Smearing bounds for an electron gas in two bands

Point charges Z fill space on a rigid background of charge density −3/(4πr_s³), with Coulomb forces, in Hartree units. We bound the ground-state energy per particle, ε, at r_s = 0.4, 1.5, 6 and 50.

Species | Fixed share | Z | Principal masses | Statistics
A | 0.4 | 1 | 1 | Fermi, eight flavours
B | 0.6 | 1 | 4, 4, 8 | Fermi, six flavours

Bounds are rounded outwards (lower ones down, upper ones up) unless marked ≈, and each species' trial energy is rounded up. Gaps come from the printed numbers.

Following Lieb and Narnhofer, smear each charge over a radius R, with a share Q(y) of it within yR. By Newton's theorem that lowers the repulsion, and with the self-energies Z²α/R added the electrostatic energy is positive. Here α = (1 + ∫₀¹Q²/y² dy)/2. The background costs ZβR²/(2r_s³) more, with β = ∫₀¹y² dQ. The best R = r_s∛(Zα/β) bounds the potential energy by −cZ^(5/3)/r_s, where c = (3/2)∛(α²β).

(a) The density ∝ (1 + 2y²)(1 − y³)/y² has Q = (12/13)y + (8/13)y³ − (3/13)y⁴ − (4/13)y⁶, so Q²/y² = 144/169 + (192/169)y² − (72/169)y³ + (64/169)y⁴ − (144/169)y⁵ + (9/169)y⁶ − (64/169)y⁷ + (24/169)y⁸ + (16/169)y¹⁰. Then 2α = 1 + 144/169 + 64/169 − 18/169 + 64/845 − 24/169 + 9/1183 − 8/169 + 8/507 + 16/1859 = 398714/195195, and β = 4/13 + 24/65 − 2/13 − 3/13 = 19/65. So ∛(α/β) = 1.517 and c ≤ 1.0096.

(b) The density ∝ y³(1 + 5y³)(1 − y³) has Q = (6/7)y⁶ + (16/7)y⁹ − (15/7)y¹², so Q²/y² = (36/49)y¹⁰ + (192/49)y¹³ + (76/49)y¹⁶ − (480/49)y¹⁹ + (225/49)y²². Then 2α = 1 + 36/539 + 96/343 + 76/833 − 24/49 + 225/1127 = 1693224/1475243, and β = 9/14 + 144/77 − 90/49 = 729/1078. So ∛(α/β) = 0.9468 and c ≤ 0.9093.

(c) The density ∝ (1 + 5y)(1 − y⁶)/y has Q = (36/107)y² + (120/107)y³ − (9/107)y⁸ − (40/107)y⁹, so Q²/y² = (1296/11449)y² + (8640/11449)y³ + (14400/11449)y⁴ − (648/11449)y⁸ − (5040/11449)y⁹ − (9600/11449)y¹⁰ + (81/11449)y¹⁴ + (720/11449)y¹⁵ + (1600/11449)y¹⁶. Then 2α = 1 + 432/11449 + 2160/11449 + 2880/11449 − 72/11449 − 504/11449 − 9600/125939 + 27/57245 + 45/11449 + 1600/194633 = 14601699/10704815, and β = 18/107 + 72/107 − 36/535 − 360/1177 = 2754/5885. So ∛(α/β) = 1.134 and c ≤ 0.9024.

The uniform ball has α = β = 3/5 and c = 9/10, the best of these. Ideal Fermi seas, with the masses' geometric mean, bound the kinetic energy by (0.4 × 0.23805 + 0.6 × 0.074982)/r_s² ≈ 0.14021/r_s². From above, fermions take the best of a Fermi sea, a polarized one and a polarized determinant of Gaussians on a bcc lattice. The species are either mixed but independent, or apart in neutral domains, and the table has each one's energy per particle.

r_s | 0.4 | 1.5 | 6 | 50
ε ≥, (a) | −1.648 | −0.6108 | −0.1644 | −0.02014
ε ≥, (b) | −1.397 | −0.5439 | −0.1477 | −0.01813
ε ≥, (c) | −1.380 | −0.5393 | −0.1466 | −0.01800
ε ≥, uniform balls | −1.374 | −0.5377 | −0.1462 | −0.01795
A mixed | 0.957 (sea) | −0.0359 (sea) | −0.0456 (crystal) | −0.01051 (crystal)
B mixed | −0.194 (sea) | −0.2164 (crystal) | −0.0898 (crystal) | −0.01360 (crystal)
ε ≤, mixed | 0.267 | −0.1442 | −0.0721 | −0.01236
A apart | 2.020 (sea) | 0.0025 (sea) | −0.0474 (polarized) | −0.01366 (crystal)
B apart | −0.127 (sea) | −0.2261 (polarized) | −0.1027 (crystal) | −0.01598 (crystal)
ε ≤, apart | 0.732 | −0.1346 | −0.0805 | −0.01505
best gap/(0.9/r_s) | 73% | 66% | 44% | 16%